Three quarks of masses 1, 2 and 3 with a Coulomb strength of 0.4

In the 3D continuum (ħ = 1), with no exchange symmetry imposed, H = p₁²/2 + p₂²/4 + p₃²/6 + Σ (rᵢⱼ − 0.4/rᵢⱼ). Bound the lowest energy E at zero total momentum.

Final and intermediate bounds are rounded outwards (lower ones down, upper ones up), with their coefficients rounded in the safe direction. Gaps come from the printed numbers.

1. Sharing the kinetic energy. Each of these momenta is conjugate to its pair's separation, and is squared using p₁ + p₂ + p₃ = 0:
k₁₂ = 0.6p₁ − 0.4p₂, k₁₂² = 0.6p₁² + 0.4p₂² − 0.24p₃²
k₁₃ = 2p₁/3 − p₃/3, k₁₃² = 2p₁²/3 − 2p₂²/9 + p₃²/3
k₂₃ = 0.55p₂ − 0.45p₃, k₂₃² = −0.2475p₁² + 0.55p₂² + 0.45p₃²
The kinetic energy is at least 0.466k₁₂² + 0.439k₁₃² + 0.293k₂₃², term by term:
p₁²: 0.6·0.466 + (2/3)·0.439 − 0.2475·0.293 ≤ 1/2
p₂²: 0.4·0.466 − (2/9)·0.439 + 0.55·0.293 ≤ 1/4
p₃²: −0.24·0.466 + (1/3)·0.439 + 0.45·0.293 ≤ 1/6

2. The pairs. H is at least the sum of three pair Hamiltonians, each its ak² plus its potential. If φu > 0 and Q = r(h − ε)(φu)/φ ≥ 0, then h ≥ ε, by Barta's inequality. The polynomial u is the series solution of Q = 0, cut off and rounded down.
As 0.466 ≥ 1/2.15, pair 12 is at least h/2.15, with h = −∇² − 0.86/r + 2.15r.
ε = 2.81, φ = exp(−2.7r): Q = −ru″ − (2 − 5.4r)u′ + (4.54 − 10.1r + 2.15r²)u.
Then u = 1 + 2.27r + 2.07r² + 0.914r³ gives Q ≥ 0.0438r + 0.0088r² + 2.929r³ − 4.781r⁴ + 1.965r⁵ ≥ 0, as 4.781² ≤ 4·2.929·1.965.
As 0.439 ≥ 1/2.28, pair 13 is at least h/2.28, with h = −∇² − 0.912/r + 2.28r.
ε = 2.88, φ = exp(−2.7r): Q = −ru″ − (2 − 5.4r)u′ + (4.488 − 10.17r + 2.28r²)u.
Then u = 1 + 2.244r + 2.003r² + 0.8400r³ gives Q ≥ 0.000672r + 0.000384r² + 2.1237r³ − 3.9760r⁴ + 1.9152r⁵ ≥ 0, as 3.9760² ≤ 4·2.1237·1.9152.
As 0.293 ≥ 1/3.42, pair 23 is at least h/3.42, with h = −∇² − 1.368/r + 3.42r.
ε = 3.28, φ = exp(−3.2r): Q = −ru″ − (2 − 6.4r)u′ + (5.032 − 13.52r + 3.42r²)u.
Then u = 1 + 2.51r + 2.52r² + 1.20r³ gives Q ≥ 0.012 + 0.05432r + 0.02144r² + 3.592r³ − 7.606r⁴ + 4.104r⁵ ≥ 0, as 7.606² ≤ 4·3.592·4.104.
So E ≥ 2.81/2.15 + 2.88/2.28 + 3.28/3.42 = 6829/1935 ≥ 3.529.

3. A Gaussian. Take ψ = exp(−(3r₁₂² + 4r₁₃² + 6r₂₃²)/2), and read its coefficients as conductances, with Laplacian
L = [7, −3, −4; −3, 9, −6; −4, −6, 10].
With node 3 grounded, its inverse is [9, 3; 3, 7]/54.
The resistances Rᵢⱼ are 10 (12), 9 (13) and 7 (23), over 54. Each component of rᵢⱼ has the variance Rᵢⱼ/2, so ⟨r⟩ = 2√(R/π) and ⟨1/r⟩ = 2/√(πR), while ⟨pᵢ²⟩ = 3Lᵢᵢ/2. The kinetic energy is (3/4)(7 + 9/2 + 10/3) = 89/8, Σ⟨1/r⟩ = 2√(54/π)·(1/√10 + 1/√9 + 1/√7) ≥ 8.5200, and Σ⟨r⟩ = 2(√10 + √9 + √7)/√(54π) ≤ 1.3525.

4. The upper bound. Stretching that state by t gives ⟨H⟩ ≤ 89/(8t²) + 1.3525t − 3.408/t. At t = 2.2, E ≤ 3.725.

Result: 3.529 ≤ E ≤ 3.725. The gap is 8.5% of the trial state's kinetic energy, (89/8)/2.2² ≈ 2.30. Exact pair levels, which guided each ε, would give 3.637, and a basis of Gaussians gives 3.666 (both uncertified).

Second case. With no exchange symmetry imposed, H = p₁²/2 + p₂²/4 + p₃²/6 + Σ (rᵢⱼ − 0.6/rᵢⱼ).

1. Sharing the kinetic energy.
k₁₂ = 5p₁/8 − 3p₂/8, k₁₂² = 5p₁²/8 + 3p₂²/8 − 15p₃²/64
k₁₃ = 2p₁/3 − p₃/3, k₁₃² = 2p₁²/3 − 2p₂²/9 + p₃²/3
k₂₃ = 0.6p₂ − 0.4p₃, k₂₃² = −0.24p₁² + 0.6p₂² + 0.4p₃²
The kinetic energy is at least 0.443k₁₂² + 0.444k₁₃² + 0.304k₂₃², term by term:
p₁²: (5/8)·0.443 + (2/3)·0.444 − 0.24·0.304 ≤ 1/2
p₂²: (3/8)·0.443 − (2/9)·0.444 + 0.6·0.304 ≤ 1/4
p₃²: −(15/64)·0.443 + (1/3)·0.444 + 0.4·0.304 ≤ 1/6

2. The pairs.
As 0.443 ≥ 1/2.26, pair 12 is at least h/2.26, with h = −∇² − 1.356/r + 2.26r.
ε = 2.28, φ = exp(−2.8r): Q = −ru″ − (2 − 5.6r)u′ + (4.244 − 10.12r + 2.26r²)u.
Then u = 1 + 2.12r + 1.79r² + 0.704r³ gives Q ≥ 0.004 + 0.00928r + 0.00236r² + 1.491r³ − 3.080r⁴ + 1.591r⁵ ≥ 0, as 3.080² ≤ 4·1.491·1.591.
As 0.444 ≥ 1/2.26, pair 13 is at least h/2.26, with h = −∇² − 1.356/r + 2.26r.
ε = 2.28, φ = exp(−2.8r): Q = −ru″ − (2 − 5.6r)u′ + (4.244 − 10.12r + 2.26r²)u.
Then u = 1 + 2.12r + 1.79r² + 0.704r³ gives Q ≥ 0.004 + 0.00928r + 0.00236r² + 1.491r³ − 3.080r⁴ + 1.591r⁵ ≥ 0, as 3.080² ≤ 4·1.491·1.591.
As 0.304 ≥ 1/3.29, pair 23 is at least h/3.29, with h = −∇² − 1.974/r + 3.29r.
ε = 2.21, φ = exp(−3.3r): Q = −ru″ − (2 − 6.6r)u′ + (4.626 − 13.1r + 3.29r²)u.
Then u = 1 + 2.31r + 2.13r² + 0.916r³ gives Q ≥ 0.006 + 0.05206r + 0.00638r² + 2.071r³ − 4.992r⁴ + 3.013r⁵ ≥ 0, as 4.992² ≤ 4·2.071·3.013.
So E ≥ 2.28/2.26 + 2.28/2.26 + 2.21/3.29 ≥ 2.689.

3. A Gaussian. As in the last case.

4. The upper bound. Stretching that state by t gives ⟨H⟩ ≤ 89/(8t²) + 1.3525t − 5.112/t. At t = 2.06, E ≤ 2.927.

Result: 2.689 ≤ E ≤ 2.927. The gap is 9.1% of the trial state's kinetic energy, (89/8)/2.06² ≈ 2.62. Exact pair levels would give 2.774, and a basis of Gaussians gives 2.825 (both uncertified).